Barta's bound for the XXZ model on a 12-site fragment of the triangular lattice

For 12 spins 1/2, H = Σ (−SᵢˣSⱼˣ − SᵢʸSⱼʸ − 0.5 SᵢᶻSⱼᶻ) over 18 bonds: the path 3–4–…–7, the path 8–9–…–12, 1–3, 1–4, 2–6, 2–7, 4–8, 5–8, 5–9, 6–9, 8–10, 10–12. Bound the lowest energy E with total Sᶻ = 0, and the step from E to the lowest energy with Sᶻ = 1.

Bounds are rounded outwards (lower ones down, upper ones up) unless marked “about”, and the stars' minima are rounded down. Errors and the step's range come from the printed bounds.

Every exchange element is −1/2, though the graph has odd loops, so E ≥ min Hψ/ψ for any ψ > 0 on the 924 configurations with 6 spins down. If a counts antiparallel bonds, ψ = 1 has Hψ/ψ = −2.25 − 0.25a. As a is at most 12 and averages 18×2×6×6/(12×11) = 108/11, −5.25 ≤ E ≤ −4.704.

Take ψ = tᵃ with t = 1.06. Exchanging an antiparallel bond's spins adds −½t^(the change in a) to the diagonal energy. The worst configuration at each a:
a | configurations | down spins of the worst | Hψ/ψ
12 | 286 | {1,2,4,6,8,11} | 0.75 − ½(9 + 3t⁻²) ≥ −5.085
10 | 354 | {1,2,4,7,8,10} | 0.25 − ½(5t² + 5) ≥ −5.059
8 | 204 | {1,2,4,5,7,8} | −0.25 − ½(t⁴ + 3t² + 4) ≥ −4.567
6 | 74 | {1,4,5,6,8,9} | −0.75 − ½(2t⁴ + 3t² + 1) ≥ −4.198
4 | 6 | {1,2,3,4,6,7} | −1.25 − ½(2t⁴ + 2t²) ≥ −3.637
So E ≥ −5.085. Raising t worsens the row a = 10, and lowering it a = 12. Numerically, those values of a hold 38% and 54% of the true state's weight.

For comparison, a star of d bonds with Sᶻ = m has its lowest level at −Δ/4 − ½√((d+1)²/4 + (Δ² − 1)m²) if |m| ≤ (d − 1)/2, where Δ = −0.5 is the zz coupling. Its polarized states, at Δd/4, lie higher. H is half the sum of the stars of 2 and 4 bonds around every site, with the minima 0.125 − ½√(1.5² − 0.75×0.5²) and 0.125 − ½√(2.5² − 0.75×0.5²), so E ≥ ½(−6×0.594 − 6×1.107) = −5.103.

The eigenvector certifies −4.87381 ≤ E ≤ −4.87380. Barta's and Rayleigh's bounds, each optimized, with parameters counted after symmetry and errors relative to that upper end:
  tᵃ (1 parameter): −5.077 (4.2%) and −4.812 (1.3%)
  a factor per bond (4 parameters): −5.001 (2.6%) and −4.8680 (0.12%)
  + pairs at distance 2 (7 parameters): −4.889 (0.31%) and −4.87363 (0.0035%)
  + all pairs (7 parameters): −4.889 (0.31%) and −4.87363 (0.0035%)
Rayleigh's best t is about 1.134, and at its unrounded value Barta's bound is about −5.5.

With 5 spins down, such functions give [−4.829, −4.80326]. So by them alone the step lies between −4.829 + 4.87363 = 0.04463 and −4.80326 + 4.889 = 0.08574. That sector's eigenvector certifies [−4.80347, −4.80346], and the two eigenvectors narrow the difference to [0.07033, 0.07035].